13 repelling beads joined by 21 springs

Classical beads a to m move in three dimensions. Each of the springs ab, ak, al, bc, bf, bj, cd, ce, cm, de, ef, fg, fj, gh, gi, gm, hi, ij, jk, kl, km has the energy r²/2, and each of the 78 pairs of beads adds 1/r², r being their distance. Springs can cross. Enclose the lowest energy E₀.

Bounds are rounded outwards (lower ones down, upper ones up), the best c down, and energies in other dimensions up. Gaps come from the printed bounds.

For any w > 0, 1/r² ≥ m(w) − wr²/2 with m = √(2w), and equality at w = 2/r⁴. Giving each pair a weight w leaves Σ m(w) plus a quadratic form in the positions, with the matrix Ω = L − L(w), where L is the springs' graph Laplacian and L(w) that of the weights. So Ω ⪰ 0 proves E₀ ≥ Σ m(w).

Equal weights. The degrees are 3, 4, 4, 2, 3, 4, 4, 2, 3, 4, 4, 2, 3, and det(λ − L) = λ(λ − 2)(λ − 4)³(λ² − 8λ + 13)(λ³ − 10λ² + 26λ − 14)². Its lowest nonzero root, 0.7269, must cover the eigenvalue 13w of L(w), so w = 0.05591 (rounded down) and E₀ ≥ 26.08.

Paths. There are 21, 33, 18, 6 pairs at graph distances D = 1, 2, 3, 4. Try w = c/D⁴. By Cauchy–Schwarz a pair's r² is at most D times the sum of r² along a shortest path, so it loads each spring there by c/D³, shared equally among such paths. The loads, divided by c, are
cm gm km: 1 + 5/8 + 4/27 + (3/2)/64 = 1.7966
bc fg jk: 1 + 5/8 + 3/27 + 1/64 = 1.7517
ab ef ij: 1 + 4/8 + 4/27 + (3/2)/64 = 1.6716
bf bj fj: 1 + 3/8 + 2/27 + (1/2)/64 = 1.4569
cd gh kl: 1 + 2/8 + 3/27 + 2/64 = 1.3924
ak ce gi: 1 + 2/8 + 1/27 + (1/2)/64 = 1.2948
al de hi: 1 + 1/8 + 1/27 + 1/64 = 1.1777
Loads up to 1 keep Ω ⪰ 0, so c ≈ 0.5566. The unrounded c gives m ≈ 1.0551, 0.2638, 0.1172, 0.0659 and E₀ ≥ 33.36. Testing Ω directly allows c = 0.6872, for 37.07.

Free weights. E is convex in the Gram matrix of the beads, so its minimum in 12 dimensions is easy to find, and its unrounded distances give the best w, here rounded down.
pairs | D | r | w | m
ab ef ij | 1 | 1.439 | 0.466 | 0.9654
ak ce gi | 1 | 1.263 | 0.785 | 1.2530
al de hi | 1 | 1.238 | 0.85 | 1.3038
bc fg jk | 1 | 1.472 | 0.426 | 0.9230
bf bj fj | 1 | 1.349 | 0.603 | 1.0982
cd gh kl | 1 | 1.314 | 0.669 | 1.1567
cm gm km | 1 | 1.506 | 0.388 | 0.8809
ac eg ik | 2 | 2.442 | 0.0562 | 0.3353
af bi ej | 2 | 2.673 | 0.0391 | 0.2796
aj be fi | 2 | 1.957 | 0.136 | 0.5215
am em im | 2 | 2.361 | 0.0643 | 0.3586
bd fh jl | 2 | 2.552 | 0.0471 | 0.3069
bg cj fk | 2 | 2.375 | 0.0628 | 0.3544
bk cf gj | 2 | 1.695 | 0.242 | 0.6957
bl df hj | 2 | 2.523 | 0.0493 | 0.3140
bm fm jm | 2 | 1.865 | 0.165 | 0.5745
cg ck gk | 2 | 2.357 | 0.0647 | 0.3597
dm hm lm | 2 | 2.697 | 0.0377 | 0.2746
ad eh il | 3 | 3.596 | 0.0119 | 0.1543
ae ai ei | 3 | 3.308 | 0.0166 | 0.1822
ag ci ek | 3 | 3.256 | 0.0178 | 0.1887
bh dj fl | 3 | 3.541 | 0.0127 | 0.1594
ch dk gl | 3 | 3.668 | 0.011 | 0.1483
cl dg hk | 3 | 3.293 | 0.017 | 0.1844
ah di el | 4 | 4.299 | 0.00585 | 0.1082
dh dl hl | 4 | 4.524 | 0.00477 | 0.0977
Ω has the diagonal 0.535, 1.148, 1.196, 0.279, 0.535, 1.148, 1.196, 0.279, 0.535, 1.148, 1.196, 0.279, 1.035, and exact elimination finds only the positive pivots 0.535, 0.615, 0.754, 0.167, 0.251, 0.323, 0.695, 0.156, 0.02, 0.02, 0.05, 0.002. So E₀ ≥ 39.537. Weights of 14 digits (0.02 s) give 39.557342, and with the best of 150 descents in 3D,
39.557342 ≤ E₀ ≤ 39.557343.

Relative to the upper bound, the gap is 34% with equal weights, 16% with paths, 6.3% with the best c and under 0.0001% with free weights. The relaxed optimum spans 3 dimensions (numerically), with Σx² = 19.4, 19.4, 3.59 along its principal axes. The best energies found in 1D (81.9730) and in 2D (42.0363) obey the same bound.